Finite-size gap criteria for a qutrit chain with a matrix-product ground state

On an infinite chain with the states |0⟩, |1⟩, |2⟩, Ω has amplitudes ⋯A(s₁)A(s₂)⋯, where
A(0) = [[1,−2], [−1,−1]]
A(1) = [[2,1], [1,−1]]
A(2) = [[1,−1], [−1,1]]
In H = Σhᵢ, each h projects 2 adjacent sites on the kernel of their density matrix in Ω. Bound the bulk gap Δ.

All bounds are rounded outwards (lower ones down, upper ones up). The percentage width comes from the printed bounds, as does the factor after “at least”, which is rounded down.

The entries of A(s₁)A(s₂) give the 2-site states that occur in Ω:
(1,1): 3|00⟩ + 3|02⟩ + |10⟩ + 5|11⟩ + |12⟩ + 2|20⟩ + |21⟩ + 2|22⟩
(1,2): 3|01⟩ − 3|02⟩ − 5|10⟩ + |11⟩ − |12⟩ − |20⟩ + 2|21⟩ − 2|22⟩
(2,1): −3|01⟩ + 2|10⟩ + |11⟩ + 2|12⟩ − 2|20⟩ − |21⟩ − 2|22⟩
(2,2): 3|00⟩ − |10⟩ + 2|11⟩ − 2|12⟩ + |20⟩ − 2|21⟩ + 2|22⟩
They span 4 of 9 dimensions. Products of length 2 span all 2×2 matrices and 3 sites have exactly 4 zero-energy states. So on any longer stretch those differ only by their end indices, and Ω is the infinite chain's only one. The range of h is the orthogonal complement, spanned by these vectors:
|01⟩ + |12⟩ − |21⟩
|02⟩ − |12⟩ − |22⟩
|00⟩ + |01⟩ − |02⟩ + 2|10⟩ − |12⟩ − |20⟩ + |21⟩
2|00⟩ − |02⟩ + |10⟩ − |11⟩ + |20⟩ + |21⟩ − |22⟩
2|00⟩ − |01⟩ + 2|02⟩ − 2|10⟩ − 2|11⟩ + |12⟩ − 2|20⟩ + |21⟩ + |22⟩

H² is H plus anticommutators, and only those of overlapping terms can be negative. Projectors obey {h₁,h₂} ≥ −c(h₁ + h₂), where c² is the largest eigenvalue x < 1 of h₁h₂. Its distinct blocks with such an x above 0:
On the 27 states connected to |000⟩ h₁ and h₂ have ranks 15 and 15; x = 0.594
So c ≤ 0.771: H² ≥ (1 − 2c)H has coefficient −0.542 and fails.

Finite-size criteria. Let εₘ be the least nonzero level of m consecutive terms. Here ε₅ ≥ 0.1171, so for weights wⱼ the translates of (Σwⱼhⱼ)² sum to at least ε₅(Σwⱼ)²H/5, by Cauchy–Schwarz. That sum counts the products of terms n apart with weight qₙ = Σwⱼwⱼ₊ₙ. Compared with q₁H², it lacks only products of commuting terms, which are ≥ 0, and h² = h bounds its excess.
Knabe's flat weights: w = (1, 1, 1, 1, 1), q = (5, 4, 3, 2, 1), so 4H² + H ≥ (5²/5)·0.1171H, which is empty unless ε₅ > 1/5.
Gosset and Mozgunov's j(m + 1 − j): w = (5, 8, 9, 8, 5), q = (259, 224, 154, 80, 25), so 224H² + 35H ≥ (35²/5)·0.1171H, which is empty unless ε₅ > 1/7.

The transfer map E(X) = ΣA(s)XA(s)ᵀ is [[6,−1,−1,6], [0,−2,4,0], [0,4,−2,0], [3,−1,−1,3]] on X₁₁,X₁₂,X₂₁,X₂₂. From (x + 6)x(x − 2)(x − 9) = 0 its top eigenvalue is λ = 9, with left eigenvector L = [[7,−2], [−2,7]] and right R = diag(2, 1). The next in modulus is −6, so the correlation length is 2.47.

One site has density matrix [[7,1,5], [1,8,0], [5,0,6]]/21. A single mode Σₓe^(ikx)(Oₓ − ⟨O⟩)Ω is orthogonal to Ω, so Δ is at most its energy f/S, where f and S are the Fourier sums over all x of ⟨O₀†HOₓ⟩ and of the connected Cₓ = ⟨O₀†Oₓ⟩. Cₓ and S come from unrounded values:
O | ⟨O⟩ | C₀, C₁, C₂ | f | k | S | Δ ≤
|0⟩⟨0| | 1/3 | 2/9, 0, 0 | 0.398 − 0.0194 cos k | 0 | 2/9 | 1.71
|0⟩⟨1| | 1/21 | 167/441, −136/1323, 0.0794 | 0.440 − (10/693) cos k | π | 35/33 | 0.429
|0⟩⟨2| | 5/21 | 101/441, 10/441, 41/3969 | 0.358 + (421/9504) cos k | 0 | 0.294 | 1.37
|1⟩⟨0| | 1/21 | 146/441, −136/1323, 0.0794 | 0.229 − (95/3696) cos k | π | 78/77 | 0.252
|1⟩⟨1| | 8/21 | 104/441, 3/49, 2/147 | 0.240 + (155/4752) cos k | 0 | 0.393 | 0.694
|1⟩⟨2| | 0 | 2/7, 0, 2/63 | 8663/44352 + (163/5544) cos k | π | 10/21 | 223/640
|2⟩⟨0| | 5/21 | 122/441, 10/441, 41/3969 | 0.304 + 0.0436 cos k | π | 188/693 | 0.960
|2⟩⟨1| | 0 | 8/21, 0, 2/63 | 0.404 + (95/8316) cos k | π | 4/7 | 0.688
|2⟩⟨2| | 2/7 | 10/49, 20/441, 40/3969 | 0.215 − (127/8316) cos k | 0 | 110/343 | 0.623
Optimizing a plane wave of one tensor B that replaces the A's on 1, 2, 3, 4, 5 sites (8, 24, 72, 216, 648 parameters, 2 s) gives Δ ≤ 0.0487, 0.0480, 0.0479, 0.0478, 0.0478 at k = π.

The lower bounds from each length follow, but no length makes a finite-size criterion positive. A semidefinite program also finds a γ for which H² − γH splits into positive m-term pieces and positive distant products, so Δ ≥ γ.
m | largest matrix | εₘ ≥ | unknowns in the program | γ | seconds
2 | 27 | 0.2294 | 15 | fails (≈ −0.23) | 0.01
3 | 81 | 0.1804 | 276 | 0.0394 | 0.1
4 | 243 | 0.1418 | 3003 | 0.0455 | 10
5 | 729 | 0.1171 | – | not run | 0.6

So 0.0455 ≤ Δ ≤ 0.0478, a width of 4.8% of the upper bound. The level ε₅ exceeds Δ by a factor of at least 2.4.

Multiplying A(1) by t and rebuilding h gives these brackets, from γ on 3 terms and B on 4 sites:
t | correlation length | Δ
1/3 | 1.41 | 0 to 0.0556
1/2 | 1.61 | 0.0301 to 0.0656
1 | 2.47 | 0.0394 to 0.0478
2 | 2.46 | 0 to 0.0145
3 | 2.09 | 0 to 0.00511